How much charge puts NH⁷⁺'s 2pπ level at −8?

An electron in ℝ³ has H = −½Δ − λ(7/r_A + 1/r_B) in atomic units, with A and B fixed 0.5 apart. 2pπ is the lowest level with axial angular momentum 1. We enclose the coupling λ at which its energy is −8.

Bounds are rounded outwards (lower ones down, upper ones up), and the denominator ⟨P·WP⟩ is rounded down. Gaps come from the printed bounds.

Put ξ = (r_A+r_B)/0.5, η = (r_B−r_A)/0.5 and ψ = (x+iy)e^(−ξ)P(ξ,η), with AB along z. Times 2r_Ar_B, the equation becomes LP = λWP, with W = 4ξ + 3η ≥ 1 and
LP = −(ξ²−1)(P_ξξ − 2P_ξ) − 4ξ(P_ξ − P) − (1−η²)(P_ηη − P) + 4ηP_η.
L is symmetric for the weight [(ξ²−1)(1−η²)]e^(−2ξ), under which ξ and η are independent, with ⟨ξ⟩ = 13/6, ⟨ξ²⟩ = 16/3, ⟨η²⟩ = 1/5, ⟨η⁴⟩ = 3/35, ⟨η⁶⟩ = 1/21, ⟨η⁸⟩ = 1/33 and ⟨η¹⁰⟩ = 3/143.

λ is the lowest eigenvalue of this problem, and Temple's bound needs a floor ρ under the second. The values of 1/λ are the eigenvalues of the attraction relative to −½Δ + 8. For one charge Z they are (1/4)Z times 1/2 (once), 1/3, 1/4, …, from hydrogen's levels at m = 1. By Weyl's inequality, the sum's second is at most A's second plus B's first. So 1/λ₂ ≤ (7/4)(1/3) + (1/4)(1/2), and ρ = 24/17 will do. Adding the two top ones already gives λ ≥ 1.

L acts as
L(1) = 1 + 4ξ − η²,
L(η) = 5η + 4ξη − η³,
L(η²) = −2 + 11η² + 4ξη² − η⁴,
L(η³) = −6η + 19η³ + 4ξη³ − η⁵,
so P = 11 + 9η + 4η² + η³ has LP = 3 + 44ξ + 39η + 36ξη + 33η² + 16ξη² + 10η³ + 4ξη³ − 4η⁴ − η⁵ and WP = 44ξ + 33η + 36ξη + 27η² + 16ξη² + 12η³ + 4ξη³ + 3η⁴.
Then ⟨P·LP⟩/⟨P·WP⟩ ≈ 1563.325/1511.384, the mean, is between 1.03436 and 1.03437, so λ ≤ 1.03437. The residual f = LP − 1.03WP is
3 − 1.32ξ + 5.01η − 1.08ξη + 5.19η² − 0.48ξη² − 2.36η³ − 0.12ξη³ − 7.09η⁴ − η⁵.
Averaged over η, f² is about 14.855 − 11.428ξ + 2.2718ξ², and its exact coefficients give ⟨f²⟩ ≤ 2.21. The variance is at most ⟨f²/W⟩/⟨P·WP⟩, and W ≥ 1 puts that under 2.21/(1×1511.384) ≤ 0.00147. Temple's bound, mean − variance/(ρ − mean), is λ ≥ 1.03436 − 0.00147/(24/17 − 1.03437) ≥ 1.0304.

Goerisch's device recovers what W ≥ 1 wastes: for any polynomial w, ⟨f²/W⟩ ≤ 2⟨fw⟩ − ⟨Ww²⟩ + ⟨(f−Ww)²⟩/1. From 2.21 at w = 0, the best w of degrees (0,1) in ξ and η gives 2.05 (λ ≥ 1.03076), (1,2) gives 0.715 (λ ≥ 1.03310), (1,4) gives 0.506 (λ ≥ 1.03347), (2,6) gives 0.310 (λ ≥ 1.03381) and (4,8) gives 0.260 (λ ≥ 1.03390).

At w = 0, dropping any term but the 11 from 11 + 9η + 4η² + η³ leaves [0.17, 1.09] without 9η, [0.86, 1.05] without 4η² and [1.022, 1.035] without η³.

Lehmann's method maximizes Temple's bound over all P of given degrees in ξ and η, still with ρ = 24/17. The small w has the same degrees as P, and the large w, which the gap refers to, one more in ξ and two more in η. Each row raises whichever degree turns out to help more.
degrees | λ ≥ (small w) | λ ≥ (large w) | λ ≤ | gap/λ | time
(0,0) | 0.307 | 0.950 | 1.093 | 14% | 1 ms
(0,1) | 0.962 | 1.023 | 1.040 | 1.6% | 3 ms
(0,2) | 1.0256 | 1.0325 | 1.0346 | 0.20% | 4 ms
(0,3) | 1.03118 | 1.03356 | 1.03435 | 0.076% | 4 ms
(1,3) | 1.03366 | 1.03401 | 1.03416 | 0.015% | 10 ms
(2,3) | 1.033936 | 1.034088 | 1.034144 | 0.0054% | 30 ms
(2,4) | 1.034074 | 1.034118 | 1.034141 | 0.0022% | 30 ms
(3,4) | 1.0341225 | 1.0341335 | 1.0341391 | 0.00054% | 60 ms
(4,4) | 1.0341326 | 1.0341369 | 1.0341389 | 0.00019% | 0.1 s

By scaling, charges 7 and 1 at the distance 0.5λ have the energy (−8)/λ². By the virial theorem, distance times energy falls as they part, so NH⁷⁺ at 0.5 has 2pπ above (−8)/1.034136 ≥ −7.736.